Bose–Hubbard model on the body-centred cubic lattice at filling 3/4

Each site of the infinite body-centred cubic lattice holds any number of bosons, n = b†b. A site has 8 neighbours.
H = −Σ_⟨ij⟩ K_ij + Σ u_i, with K_ij = b_i†b_j + h.c. and u = 5n(n − 1).
Bound e, the lowest energy per site at mean density ⟨n⟩ = 3/4.

Bounds and percentage ranges are rounded outwards (lower ends down, upper ends up). Gaps and other percentages come from the printed numbers.

Anderson's bound writes H as a sum of overlapping cluster Hamiltonians h, each at least its lowest level. A chemical potential handles the density: replacing u by v = u + 3.76n shifts e by 2.82. Each h conserves N = Σ n, so small N can be diagonalized (levels at or near the minimum are rounded down, to certified floors). For the tail of large N, h is bounded by a sum of one-site floors, since ±K_ij ≤ n_i + n_j.
A bond has h = −K₁₂ + (1/8)(v₁ + v₂). On |1, 1⟩, |2, 0⟩ (symmetrized) it is [0.94, −2; −2, 2.19]. For N = 0…2 the lowest levels are 0, −0.5301, −0.5304. For whole n the floor is 0.625n² − 1.155n ≥ 0.7n − 1.23 on each end, so h ≥ 0.7N − 2.46, which is at least −0.36 from N = 3 on. So e ≥ −2.82 + 4 × (−0.5304) ≥ −4.942.

For the star of bonds around a site, let h be 0.54u + 1.33n at the centre, plus the mean of 0.46u + 1.66n − 4K over its 8 neighbours. For N = 0…9 the lowest levels are 0, −0.753, −1.237, −1.58, −1.82, −1.974, −2.0489, −2.0484, −1.974, −1.825, and none is below −1.602 from there to N = 17. For whole n the floor is 2.7n² − 5.37n ≥ 0.85n − 3.52 on the centre and 0.2875n² − 0.58n ≥ 0.85n − 1.71 on each of 8 tips, so h ≥ 0.85N − 17.2, which is at least −1.9 from N = 18 on. The stars add up to H with u replaced by u + 2.99n, so e ≥ −2.2425 − 2.0489 ≥ −4.292.

Trial states bound e from above. The best Gutzwiller product of one-site states that was found has probabilities P(0), P(1), … ≈ 0.379, 0.501, 0.112, 0.008, <0.001, … with |⟨b⟩| = 0.83. From its unrounded amplitudes, on-site energy 1.376 and hopping −5.45 give e ≤ −4.074. Products of clusters of 2 sites, holding 1/8 of the bonds, give −4.079. Those of 4 sites, holding 1/4 of the bonds, give −4.084.

In the table, a cluster's bonds first have equal weights within a class, each with its share of its ends. Then each u, n and bond gets its own weight. The chemical potential is optimized for every entry. Sectors up to the listed N are certified one by one, on symmetric states, which hold the lowest level by Perron–Frobenius. Gaps from the reweighted bounds to −4.084 are relative to T = 5.45, the size of the hopping energy in the cluster product.
clusters | sites | N ≤ | states in the largest sector | e ≥ (equal) | e ≥ (reweighted) | gap | seconds
bonds | 2 | 24 | 13 | −4.941 | −4.941 | 16% | 0.07
4-rings | 4, 4 | 7 | 20 | −4.629 | −4.629 | 10% | 0.09
stars | 9 | 17 | 1025 | −4.294 | −4.291 | 3.8% | 0.7

Once averaged over the lattice's symmetries, a state has the same ⟨n⟩, ⟨u⟩ and ⟨K⟩ throughout each class, and reweighting exploits that. The optimum of the equally weighted stars has these uncertified averages:
part | averages | its best share of the class's u or K
α: 1 site of degree 8 | ⟨n⟩ = 0.74, ⟨u⟩ = 1.268 | 0.54
β: 8 sites of degree 1 | ⟨n⟩ = 0.76, ⟨u⟩ = 1.201 | 0.46
8 bonds α–β | ⟨K⟩ = 1.38 | 1.00
After reweighting, ⟨u⟩ = 1.238 on sites and ⟨K⟩ = 1.38 on bonds. Leaving the weights of n or of u unoptimized gives −4.294 or −4.294. With all weights free, also making equivalent sites agree on every P(n) up to n = 4 adds nothing visible. At the reweighted optimum (−4.291) the 9-site cluster has N = 6 and 7 with weights 0.25 and 0.75, and P(n) ≈ 0.368, 0.520, 0.106, 0.006, <0.001, … on a site of degree 8, against 0.378, 0.502, 0.112, 0.008, <0.001, … in the cluster product. Thus −4.291 ≤ e ≤ −4.084, and the Gutzwiller bound is too high by 0.18% to 4.0% of T.

With the hopping scaled by s, using reweighted stars:
s | e ≥ | Gutzwiller e ≤ | its largest |⟨b⟩|
1/4 | −0.641 | −0.538 | 0.61
1/2 | −1.676 | −1.513 | 0.76
3/4 | −2.937 | −2.742 | 0.80
5/4 | −5.692 | −5.457 | 0.84
3/2 | −7.119 | −6.870 | 0.84
2 | −10.018 | −9.747 | 0.85
As e is concave in s, the true hopping energy at s = 1 is at least (−10.018 + 4.084)/1 = −5.934 and at most (−4.084 + 1.676)/0.5 = −4.816.